Anticommutation bounds for Ising bonds with mixed axes on a gyroelongated triangular bipyramid

With Pauli matrices X, Y, Z on 8 sites, H is the sum of
−2XᵢXⱼ on i–j = 1–2, 1–3, 1–7, 2–3, 2–7, 3–7, 4–5, 4–6, 4–8, 5–6, 5–8, 6–8
−ZᵢZⱼ on i–j = 1–4, 1–5, 2–5, 2–6, 3–4, 3–6
Bound its lowest eigenvalue E₀.

Bounds, including those on the stars' eigenvalues, are rounded outwards (lower ones down, upper ones up). Percentages come from the printed bounds.

The 18 terms alone give E₀ ≥ −12×2 − 6×1 = −30. If strings P anticommute in pairs, (Σ cP)² = Σ c². Split H into such groups, and add up their minima:
  −2X₁X₂ − Z₁Z₄ ≥ −√5
  −2X₁X₇ − Z₁Z₅ ≥ −√5
  −2X₂X₃ − Z₂Z₆ ≥ −√5
  −2X₄X₆ − Z₃Z₆ ≥ −√5
  −2X₄X₈ − Z₃Z₄ ≥ −√5
  −2X₅X₆ − Z₂Z₅ ≥ −√5
  the 6 terms left, one by one, ≥ −12
So E₀ ≥ −6×√5 − 6×2 ≥ −25.417.

Halving some terms between two groups does better:
  −2X₁X₂ − 0.5Z₁Z₅ ≥ −√4.25
  −2X₁X₃ − 0.5Z₃Z₆ ≥ −√4.25
  −2X₁X₇ − 0.5Z₁Z₄ ≥ −√4.25
  −2X₂X₃ − 0.5Z₃Z₄ ≥ −√4.25
  −2X₂X₇ − 0.5Z₂Z₆ ≥ −√4.25
  −2X₃X₇ − 0.5Z₃Z₆ ≥ −√4.25
  −2X₄X₅ − 0.5Z₁Z₅ ≥ −√4.25
  −2X₄X₆ − 0.5Z₃Z₄ ≥ −√4.25
  −2X₄X₈ − 0.5Z₁Z₄ ≥ −√4.25
  −2X₅X₆ − 0.5Z₂Z₅ ≥ −√4.25
  −2X₅X₈ − 0.5Z₂Z₅ ≥ −√4.25
  −2X₆X₈ − 0.5Z₂Z₆ ≥ −√4.25
So E₀ ≥ −12×√4.25 ≥ −24.739.

Or split H into stars, each with half of each of one site's bonds. Their lowest eigenvalues are at least −3.163 for {1…6} and −3 for {7,8}, so E₀ ≥ −24.978.

From above, take a stabilizer state with X₁X₂ = X₁X₃ = X₁X₇ = X₄X₅ = X₄X₆ = X₄X₈ = +1. Then X₂X₃ = X₁X₂·X₁X₃ = +1, X₂X₇ = X₁X₂·X₁X₇ = +1, X₃X₇ = X₁X₃·X₁X₇ = +1, X₅X₆ = X₄X₅·X₄X₆ = +1, X₅X₈ = X₄X₅·X₄X₈ = +1 and X₆X₈ = X₄X₆·X₄X₈ = +1. The other 6 terms average 0, as each anticommutes with one of these (Z₁Z₄ with X₁X₂, Z₁Z₅ with X₁X₂, Z₂Z₅ with X₁X₂, Z₂Z₆ with X₁X₂, Z₃Z₄ with X₁X₃, Z₃Z₆ with X₁X₃). So E₀ ≤ −12×2 = −24.

Diagonalization certifies −24.25210 ≤ E₀ ≤ −24.25209. Relative to that upper bound, the groups are 2.0% off, the stars 3.0% and the stabilizer state 1.0%. A moment bound minimizes ⟨H⟩ requiring only ⟨O†O⟩ ≥ 0, for O in the span of 1 and:
  the 24 single Paulis (6 moments after symmetry): no gain over −30
  the 18 terms, knowing only which anticommute (Lovász): E₀ ≥ −24.739, 2.0% off
  the terms, with their true products (16 moments): E₀ ≥ −24.515, 1.1% off
  + all strings on a site or bond (47 moments, 0.1 s): E₀ ≥ −24.2619, 0.040% off
  + products of touching terms (58 moments, 0.2 s): E₀ ≥ −24.25211, <0.001% off
  + products of any two terms (100 moments, 0.8 s): E₀ ≥ −24.25210, <0.001% off

Uncertified means of each type of term:
term | Lovász | last relaxation | a ground state
XX | 0.970 | 0.990 | 0.990
ZZ | 0.243 | 0.085 | 0.085